Sums of squares for a spin-½ chain with XXX, XXZ, ZXX, X and Z terms

Each site n ∈ ℤ has a spin ½, with Pauli matrices Xₙ, Yₙ, Zₙ, and

H = Σₙ [−XₙXₙ₊₁Xₙ₊₂ − 2 (XₙXₙ₊₁Zₙ₊₂ + ZₙXₙ₊₁Xₙ₊₂) + 0.5 Xₙ + 1.5 Zₙ].

Bound the ground-state energy per site, e, by writing H as a constant plus squares.

Bounds are rounded outwards (lower ones down, upper ones up). Gaps come from the printed numbers.

Term by term, e ≥ −7. Anticommuting terms do better, with a term shared among its translates where that helps: (−X₁X₂Z₃ − X₂X₃X₄ − X₂X₃Z₄ + 1.5Z₂)² = 5.25 and (−(2/3)Z₁X₂X₃ − (2/3)Z₂X₃X₄ − (2/3)Z₃X₄X₅)² = 4/3, which leaves 0.5X₁, so e ≥ −√5.25 − 0.5 − √(4/3) ≥ −3.946.

A square A†A has a nonnegative mean, and a Pauli string's lies in [−1, 1]. Write ≃ for equality once summed over translates.
A = 10 + 5Z₃ − 3X₁X₂X₃ − 6Z₁X₂X₃ − 6Z₂X₃X₄ has A†A = 206 + 100Z₃ − 60X₁X₂X₃ − 120Z₁X₂X₃ − 120Z₂X₃X₄ ≃ 206 + 100Z₁ − 60X₁X₂X₃ − 240Z₁X₂X₃.
B = Y₂ − iZ₂ + X₁Y₂ − iX₁Z₂ has B†B = 4 + 4X₁ + 4X₂ + 4X₁X₂ ≃ 4 + 8X₁ + 4X₁X₂.
C = 9 + 4Z₃ − 4X₁X₂Z₃ − 4X₂X₃Z₄ − 3X₃X₄X₅ − 4X₃X₄Z₅ has C†C = 154 + 72Z₃ − 32X₁X₂ − 72X₁X₂Z₃ − 72X₂X₃Z₄ − 54X₃X₄X₅ − 72X₃X₄Z₅ ≃ 154 + 72Z₁ − 32X₁X₂ − 54X₁X₂X₃ − 216X₁X₂Z₃.
The summand of H is then ≃ 0.00833 A†A + 0.062 B†B + 0.00926 C†C − 3.39002 + 0.004 X₁ + 0.00028 Z₁ + 0.04832 X₁X₂ − 0.00016 X₁X₂X₃ + 0.00016 X₁X₂Z₃ − 0.0008 Z₁X₂X₃, so e ≥ −3.44374, after subtracting the sizes of the leftover strings.

A better choice:
D = 11 + 5Z₃ + X₂X₃ − 3X₁X₂X₃ − 5Z₁X₂X₃ − 5Z₂X₃X₄ − 3Z₃X₄X₅ has D†D = 215 − 6X₁ − 10Z₁ + 110Z₃ + 22X₂X₃ − 30X₄X₅ − 66X₁X₂X₃ − 110Z₁X₂X₃ − 110Z₂X₃X₄ − 66Z₃X₄X₅ ≃ 215 − 6X₁ + 100Z₁ − 8X₁X₂ − 66X₁X₂X₃ − 286Z₁X₂X₃.
E = 8 + 3Z₃ − X₂Z₃ − 3X₁X₂Z₃ − 4X₂X₃Z₄ − 3X₃X₄X₅ − 4X₃X₄Z₅ has E†E = 124 + 6X₁ − 6X₂ + 48Z₃ − 18X₁X₂ − 16X₂Z₃ − 48X₁X₂Z₃ − 64X₂X₃Z₄ − 48X₃X₄X₅ − 64X₃X₄Z₅ ≃ 124 + 48Z₁ − 18X₁X₂ − 16X₁Z₂ − 48X₁X₂X₃ − 176X₁X₂Z₃.
F = 3 + 3X₁ + 4iY₂ + 5Z₂ + 4iX₁Y₂ + 5X₁Z₂ has F†F = 100 + 100X₁ + 80X₂ + 60Z₂ + 80X₁X₂ + 60X₁Z₂ ≃ 100 + 180X₁ + 60Z₁ + 80X₁X₂ + 60X₁Z₂.
The summand of H is then ≃ 0.00699 D†D + 0.0114 E†E + 0.003 F†F − 3.21645 + 0.00194 X₁ + 0.0738 Z₁ + 0.02112 X₁X₂ + 0.0024 X₁Z₂ + 0.00854 X₁X₂X₃ + 0.0064 X₁X₂Z₃ − 0.00086 Z₁X₂X₃, so e ≥ −3.33151, after subtracting the sizes of the leftover strings.

Matrix-product states of bond dimension χ give e ≤ −2.854 (χ = 2), −2.952 (χ = 4) and −2.959 (χ = 8 to 32). From its unrounded means, the best has ⟨D†D⟩ = 16.8, ⟨E†E⟩ = 13.5 and ⟨F†F⟩ = 12.3. With their weights these contribute 0.117 + 0.154 + 0.037 = 0.308 to its excess of about 0.373 over −3.33151, and the leftover strings the rest. The best product state found has −2.657, which puts the correlation energy at about 0.302. Gaps to −2.959 below are fractions of that.

A semidefinite program finds the best squares built from all strings, of limited length, in a window of sites, with leftover terms of H bounded by their size:

most factors | most sites spanned | window | strings | e ≥ | gap | time
1 | 1 | 4 | 13 | −6.582 | 12× | 0.02 s
1 | 1 | 12 | 37 | −6.582 | 12× | 0.03 s
2 | 2 | 4 | 40 | −3.349 | 129% | 0.04 s
2 | 2 | 10 | 112 | −3.298 | 112% | 0.5 s
2 | 3 | 6 | 100 | −3.111 | 50% | 0.3 s
3 | 3 | 4 | 112 | −3.290 | 110% | 0.2 s
3 | 3 | 6 | 208 | −3.022 | 21% | 3 s
2 | 3 | 10 | 184 | −3.077 | 39% | 3 s

So −3.022 ≤ e ≤ −2.959. The lower bound comes from the row (3, 3, 6), by a separate certificate that is not printed. The row (2, 3, 6) falls from −3.111 to −3.224 when the squares may not use Xₙ anywhere, −3.147 without ZₙXₙ₊₁, −3.147 without XₙZₙ₊₁, −3.134 without YₙZₙ₊₁, −3.134 without ZₙYₙ₊₁, −3.128 without XₙXₙ₊₁, −3.126 without YₙXₙ₊₁ and −3.126 without XₙYₙ₊₁. Other strings, which it uses no more than these, were not tested.

uncertified mean | best row's optimum | trial state
XₙXₙ₊₁Xₙ₊₂ | 0.321 | 0.233
XₙXₙ₊₁Zₙ₊₂ | 0.460 | 0.433
ZₙXₙ₊₁Xₙ₊₂ | 0.460 | 0.433
Xₙ | −0.120 | −0.103
Zₙ | −0.534 | −0.629
XₙXₙ₊₁ | −0.355 | −0.401
XₙZₙ₊₁ | −0.040 | 0.011